Rydberg blockade on a 10-site fragment of the simple cubic lattice, at detuning Δ = 2

Among 10 atoms, the blockaded pairs are 1–2, 1–6, 2–3, 2–4, 2–7, 3–8, 4–9, 5–7, 5–10, 6–7, 7–8, 7–9. No such pair may be doubly excited. In units of half the Rabi frequency, H = −Σ σˣᵢ − Δk on the allowed configurations, where k counts excited atoms and Δ = 2. Bound the lowest energy E₀.

Bounds, including those on Hψ/ψ, ⟨k⟩ and the cliques' levels, are rounded outwards (lower ones down, upper ones up). Widths come from the printed bounds.

Keeping the blockade only inside the cliques {1,6}, {2,3}, {4,9}, {5,10}, {7,8} enlarges the space, which can only lower the energy. Each clique is then a superatom whose drive grows as √size, with lowest level −(2 + √(4 + 4×2))/2 > −2.733, so E₀ ≥ −5×2.733 = −13.665.

Off-diagonal elements are ≤ 0, so E₀ ≥ min Hψ/ψ for any ψ > 0 (Barta). The N(k) configurations with k excitations leave at most F(k) atoms free to be excited. Take ψ = 1.36ᵏ. Then Hψ/ψ (last column) is lowest for an excited set that leaves the most free:
k | N | such a set | its free atoms | F | −k/1.36 − 2k − 1.36F ≥
0 | 1 | {} | {1…10} | 10 | −13.6
1 | 10 | {10} | {1,2,3,4,6,7,8,9} | 8 | −13.62
2 | 33 | {1,3} | {4,5,7,9,10} | 5 | −12.28
3 | 47 | {1,3,4} | {5,7,10} | 3 | −12.29
4 | 27 | {2,6,8,9} | {5,10} | 2 | −13.67
5 | 3 | {1,3,4,7,10} | {} | 0 | −13.68
So this ψ gives E₀ ≥ −13.68. From above, ψ = 1.8ᵏ weights the rows by N×3.24ᵏ ≈ 1, 32.4, 346, 1599, 2975, 1071. The unrounded weights give ⟨k⟩ ≥ 3.780, so E₀ ≤ −(2 + 2/1.8)⟨k⟩ ≤ −11.76.

Now let ψ be any function of k. Barta gives E₀ ≥ −13.29 if every ratio r(k) = ψ(k+1)/ψ(k) has F(k)r(k) ≤ 13.29 − 2k − k/r(k−1). Rounding each down:
  r(0) = 13.29/10 → 1.329
  r(1) = (13.29 − 2 − 1/1.329)/8 → 1.317
  r(2) = (13.29 − 4 − 2/1.317)/5 → 1.554
  r(3) = (13.29 − 6 − 3/1.554)/3 → 1.786
  r(4) = (13.29 − 8 − 4/1.786)/2 → 1.525
and finally 13.29 − 10 − 5/1.525 ≈ 0.011 ≥ 0. This is a tridiagonal eigenproblem with squared off-diagonals (k+1)F(k) = 10, 16, 15, 12, 10. Rayleigh's upper bound replaces F(k) by its mean (k+1)N(k+1)/N(k), giving 10, 2²×33/10 ≈ 13.2, 3²×47/33 ≈ 12.8, 4²×27/47 ≈ 9.19, 5²×3/27 ≈ 2.78.

Barta's and Rayleigh's bounds, each optimized separately, with parameters counted after symmetry and widths relative to the 2.4173 that driving provably gains below −10:
  ψ(k), from the two tridiagonal eigenvalues (5 parameters): [−13.2853, −11.8664], 59%
  a factor per excited atom (6 parameters): [−13.6603, −12.4145], 52%
  × a function of k (10 parameters): [−13.0077, −12.4149], 25%
  × a factor per free atom (15 parameters): [−12.5063, −12.4167], 3.7%
  × second-neighbour pair factors (19 parameters): [−12.4724, −12.4168], 2.3%
  eigenvector (all 121 configurations): [−12.4174, −12.4173]

Eigenvectors also give E₀ ≥ −11.3973 at Δ = 1.75 and −13.4718 at 2.25. By concavity in Δ, the ground state's ⟨k⟩ lies between 4(12.4173 − 11.3973) = 4.08 and 4(13.4718 − 12.4173) = 4.218. So a measurement finds one of the 3 maximum independent sets with probability ≥ ⟨k⟩ − 4 ≥ 0.08 (numerically 0.40).